A particle in a floor plan of 13 rectangles

A · · · B
C D · E F
G H I J ·
K · · · ·
L M · · ·

The columns are 1, 2, 1, 4 and 3 wide, and the rows, from the top, 4, 1, 2, 4 and 1 high. Bound the lowest eigenvalue λ of the continuum −∇² in the lettered region, with ψ = 0 on its walls. Is the five-point finite-difference eigenvalue a bound here?

Bounds are rounded outwards (lower ones down, upper ones up). Gaps and percentages come from the printed bounds.

Enlarging the region lowers λ, so the enclosing 11×12 box gives λ ≥ π²(1/121 + 1/144) ≥ 0.1501. Rounding it into a disc of the same area 49 also lowers it (Faber–Krahn), so λ ≥ 2.4048²π/49 ≥ 0.3707. Along a wall-to-wall chord of length ℓ, the kinetic energy is at least π²/ℓ² per unit probability. Summed over the axis-parallel chords through a point, 1/ℓ² is 1/144 + 1/64 = 13/576 in G; 1/49 + 1/25 = 74/1225 in F; 1/144 + 1/9 = 17/144 in C and L; 1/64 + 1/9 = 73/576 in H and J; 1/49 + 1/9 = 58/441 in E; 1/25 + 1/9 = 34/225 in B; and no less in A, D, I, K and M. So λ ≥ 13π²/576 ≥ 0.2227.

The inscribed 3×5 rectangle BF gives λ ≤ 34π²/225 ≤ 1.492.

Hersch's method gives each shared edge its own number p, and adds p∫ψ² over that edge to the energy on one side and −p∫ψ² on the other, which changes nothing in total. Each rectangle then separates into intervals with these Robin coefficients at their ends (∞ at walls), and λ is at least the lowest rectangle's level. The table gives each interval's two coefficients and its ground state, with rounded constants and coordinates measured within the rectangle, and adds up the exact levels, each rounded down.

rectangle | x ends: ground state | y ends: ground state | level ≥
A | (∞, ∞): sin(πx) | (−2.9, ∞): sinh(2.90(4−y)) | 9.869 − 8.410 = 1.459
B | (∞, ∞): sin(πx/3) | (0.57, ∞): sin(0.586(4−y)) | 1.096 + 0.342 = 1.438
C | (∞, −0.87): sin(0.616x) | (−0.21, 2.9): sin(1.03(1−y) + 0.34) | 0.380 + 1.057 = 1.437
D | (0.87, ∞): sin(1.12(2−x)) | (−0.93, ∞): sin(0.455(1−y)) | 1.246 + 0.207 = 1.453
E | (∞, 0.03): sin(0.411x) | (−0.53, ∞): sin(1.13(1−y)) | 0.168 + 1.284 = 1.452
F | (−0.03, ∞): sin(0.504(3−x)) | (∞, −0.57): sin(1.09y) | 0.253 + 1.184 = 1.437
G | (∞, −0.71): sin(0.906x) | (2.9, 0.21): sin(0.784y + 0.26) | 0.821 + 0.614 = 1.435
H | (0.71, −0.1): sin(0.405x + 0.52) | (∞, 0.93): sin(1.13y) | 0.164 + 1.276 = 1.440
I | (0.1, −0.81): cosh(1.01x + 0.099) | (∞, ∞): sin(πy/2) | −1.017 + 2.467 = 1.450
J | (0.81, ∞): sin(0.622(4−x)) | (∞, 0.53): sin(1.02y) | 0.386 + 1.048 = 1.434
K | (∞, ∞): sin(πx) | (2.18, −2.9): cosh(2.90y + 0.98) | 9.869 − 8.411 = 1.458
L | (∞, 2.9): sin(2.44x) | (∞, −2.18): sinh(2.12y) | 5.962 − 4.486 = 1.476
M | (−2.9, ∞): sinh(2.90(2−x)) | (∞, ∞): sin(πy) | −8.410 + 9.869 = 1.459

Hence λ ≥ 1.434, set by J. Subdividing tightens this. Each row below uses the optimal p on its grid for the lower bound, and Rayleigh–Ritz with piecewise biquadratic functions for the upper one. Graded parts grow as 1:3:5:… from both ends.

parts per side | numbers p | functions | lower | upper | gap/upper | time
1 | 13 | 27 | 1.439 | 1.507 | 4.5% | 7 ms
2 equal | 78 | 157 | 1.472 | 1.497 | 1.7% | 30 ms
4 equal | 364 | 729 | 1.4816 | 1.4870 | 0.36% | 50 ms
8 equal | 1560 | 3121 | 1.4841 | 1.4861 | 0.13% | 0.2 s
8 graded | 1560 | 3121 | 1.48510 | 1.48591 | 0.055% | 0.3 s
16 graded | 6448 | 12897 | 1.48557 | 1.48579 | 0.015% | 0.7 s

The certificate's 1.434 closes 95% of the gap between Faber–Krahn's 0.3707 and the upper bound 1.48579.

On a box, the five-point Laplacian always underestimates λ. On this region it gives, in floating point:

spacing | inner points | eigenvalue | verdict
1/2 | 137 | 1.46111 | too low
1/3 | 352 | 1.47549 | too low
1/4 | 665 | 1.48033 | too low
1/6 | 1585 | 1.48362 | too low
1/8 | 2897 | 1.48469 | too low
1/12 | 6697 | 1.48540 | too low
1/16 | 12065 | 1.48561 | inside the enclosure

So it is not an upper bound, and these grids don't refute it as a lower one.